Second-order bounds on the dipole moment μ_y of orotic acid

Orotic acid, C₅H₄N₂O₄, has the SMILES OC(=O)c1cc(=O)[nH]c(=O)[nH]1, whose order numbers its heavy atoms. It is held planar, with these (y, z) in Å: O1 (−1.10, 2.59), C2 (0.16, 2.10), O3 (1.15, 2.78), C4 (0.16, 0.60), C5 (1.32, −0.09), C6 (1.31, −1.55), O7 (2.29, −2.28), N8 (0, −2.10), C9 (−1.21, −1.42), O10 (−2.30, −1.97), N11 (−1.06, −0.04), H on O1 (−1.02, 3.56). The other hydrogens lie on the outer bisectors, with C–H = 1.09 Å and N–H = 1.01 Å. Ĥ is the Coulomb Hamiltonian of 8 of its 14 valence π electrons (72 electrons in all are frozen) in 8 orbitals: π₄² π₅² π₆² π₇² of Hartree–Fock (RHF) in 6-31G, and the 4 virtual π combinations closest to the STO-3G space. Its rounded integrals define a finite-basis problem, not the continuum one. Energies are in Eh, with totals counted from E(RHF) = −599.793 Eh. The Fock levels are π₄ −0.549 (36% on O1), π₅ −0.525 (33% on O3), π₆ −0.439 (46% on N8), π₇ −0.380 (37% on C5), π₈ 0.086, π₉ 0.205 (33% on C9), π₁₀ 0.234 (31% on C2) and π₁₁ 0.362. Percentages are uncertified weights of orbitals on atoms and, below, of vectors in excitations i → a of the RHF determinant (only the largest are listed).

ψ is the lowest of 1764 ¹A′ states (in Cs), and A is the dipole moment μ_y, Σqy over all charges q, about the centre of nuclear charge (in D). Operators are projected on these states. Enclose ⟨A⟩ in ψ with a width quadratic in the error of the trial states φ: configuration interaction with at most a given number of unpaired electrons, the seniority. A sharp floor under the second level may be used. Bounds are rounded outwards. Widths are taken from the printed bounds; other table entries, intermediate steps and diagnostics use unrounded values.

As exceptions, shares of the width and ratios quoted in the text come from the printed numbers. The bound s on the sine of φ's angle to ψ is rounded up.

The one-electron matrix of A has the rounded eigenvalues −8.54, −6.14, −4.02, −1.14, −0.23, 2.03, 5.66, 9.88, and the frozen electrons add −5.66. Filling the unrounded ones from either end with 4 pairs gives A₋ = −45.4 ≤ A ≤ A₊ = 29.1. The second ¹A′ level (74% π₇ → π₈), rounded down, is β = 0.228. A verified Cholesky factorization of Ĥ − β plus a rank-one term proves that only ψ lies below it (this step needs the whole matrix, and is not timed below). Let E and a be the means in φ, r = (Ĥ − E)φ, σ = ‖r‖ and f = (A − a)φ. By Temple and Eckart, the sine of φ's angle to ψ is at most s = σ/√(σ² + (β − E)²).

For x ⊥ φ, subtracting [Ĥ, |x⟩⟨φ| − |φ⟩⟨x|] from A leaves ⟨A⟩ unchanged since ψ is an eigenstate (the hypervirial theorem). In φ, the mean becomes a′ = a − 2⟨r, x⟩ and the spread ρ = ‖f − Kx‖, where K is Ĥ − E projected off φ. Splitting ψ along and across φ then puts ⟨A⟩ between a′ ∓ 2sρ + s²(A∓ − a′ ∓ 2σ‖x‖), and solving Kx ≈ f removes the term linear in s.

Seniority 4 has E = −0.0565 and σ = 0.02859, so s = 0.02859/√(0.02859² + 0.2845²) ≈ 0.100. It has a = −1.681, ‖f‖ = 7.305 and ⟨r, f⟩ = 0.00145. On f, K has mean 0.44134 and root mean square 0.45632, so the best multiple is x = (0.44134/0.45632²) f = 2.12 f, with ρ = 7.305×√(1 − (0.44134/0.45632)²) ≈ 1.86. With x minimizing ρ among m vectors f, Kf, …:
m | ms | ρ | ‖x‖ | a′ | 2sρ | lower | upper
0 | – | 7.30 | 0 | −1.681 | 1.46 | −3.6 | 0.1
1 | 10 | 1.86 | 15.5 | −1.687 | 0.371 | −2.6 | −0.9
2 | 19 | 1.21 | 16.4 | −1.701 | 0.242 | −2.4 | −1.1
4 | 31 | 0.457 | 17.3 | −1.699 | 0.0913 | −2.24 | −1.28
8 | 45 | 0.0616 | 17.7 | −1.699 | 0.0123 | −2.16 | −1.36
16 | 62 | 0.000888 | 17.7 | −1.698 | 0.000177 | −2.15 | −1.37

At m = 8 the bounds are −1.699 − 0.0123 − 0.0100×(43.70 + 1.0) and −1.699 + 0.0123 + 0.0100×(30.80 + 1.0). The two terms in ρ are then 3.1% of the width, against 79% at m = 0. The last x is 30% π₆ → π₉, 29% π₇ → π₈ and 12% π₇ → π₁₀, and its largest contributions to a′ − a are −0.0043 (π₄ π₆ π₇ → π₈ π₉ π₁₁), −0.0030 (π₄ π₅ π₆ → π₈ π₉ π₁₀) and −0.0027 (π₅ π₆ π₇ → π₈ π₉ π₁₁).

Diagonalization gives −1.700, from which these errors are counted. Each row uses the first m within 15% of its best width, and the last column divides its width by 0.101, the distance from RHF's −1.599 to the uncertified true −1.700 (A₋ or A₊ marks a bound no better than that):
φ | dimension | σ | s | error of a | of the last a′ | width at m = 0 | m used | lower | upper | relative width
RHF | 1 | 0.220 | 0.695 | 0.10 | 0.091 | 60 | 2 | −30 | 20 | 500
seniority 0 | 70 | 0.199 | 0.634 | 0.055 | 0.11 | 51 | 2 | −25 | 17 | 420
seniority 2 | 630 | 0.158 | 0.520 | 0.050 | 0.087 | 37 | 2 | −17 | 10 | 270
seniority 4 | 1470 | 0.0286 | 0.100 | 0.019 | 0.0015 | 3.7 | 8 | −2.16 | −1.36 | 7.9
seniority 6 | 1750 | 0.00995 | 0.0349 | 0.0014 | 0.00012 | 1.2 | 8 | −1.757 | −1.658 | 0.98

From seniority 0 to seniority 6, s falls 18-fold, the plain width 42-fold and the corrected one 420-fold. The RHF value, −1.5991, is first excluded by seniority 6, and that proves that correlation in this space lowers ⟨A⟩ by 0.058 to 0.158 D. ⟨A⟩ is negative, as seniority 4 is the first to prove. Of the uncertified shift, −0.101, changes of occupation (chiefly π₅ −0.032, π₆ −0.026, π₇ −0.060, π₈ +0.064 and π₁₀ +0.029) supply −0.247. The other 0.146 is off-diagonal, A_pq times the density matrix, with its largest terms from π₆–π₉ (2×3.39×(−0.0233) ≈ −0.16), π₅–π₇ (2×3.40×0.0143 ≈ 0.097) and π₇–π₁₀ (2×2.19×0.0158 ≈ 0.069).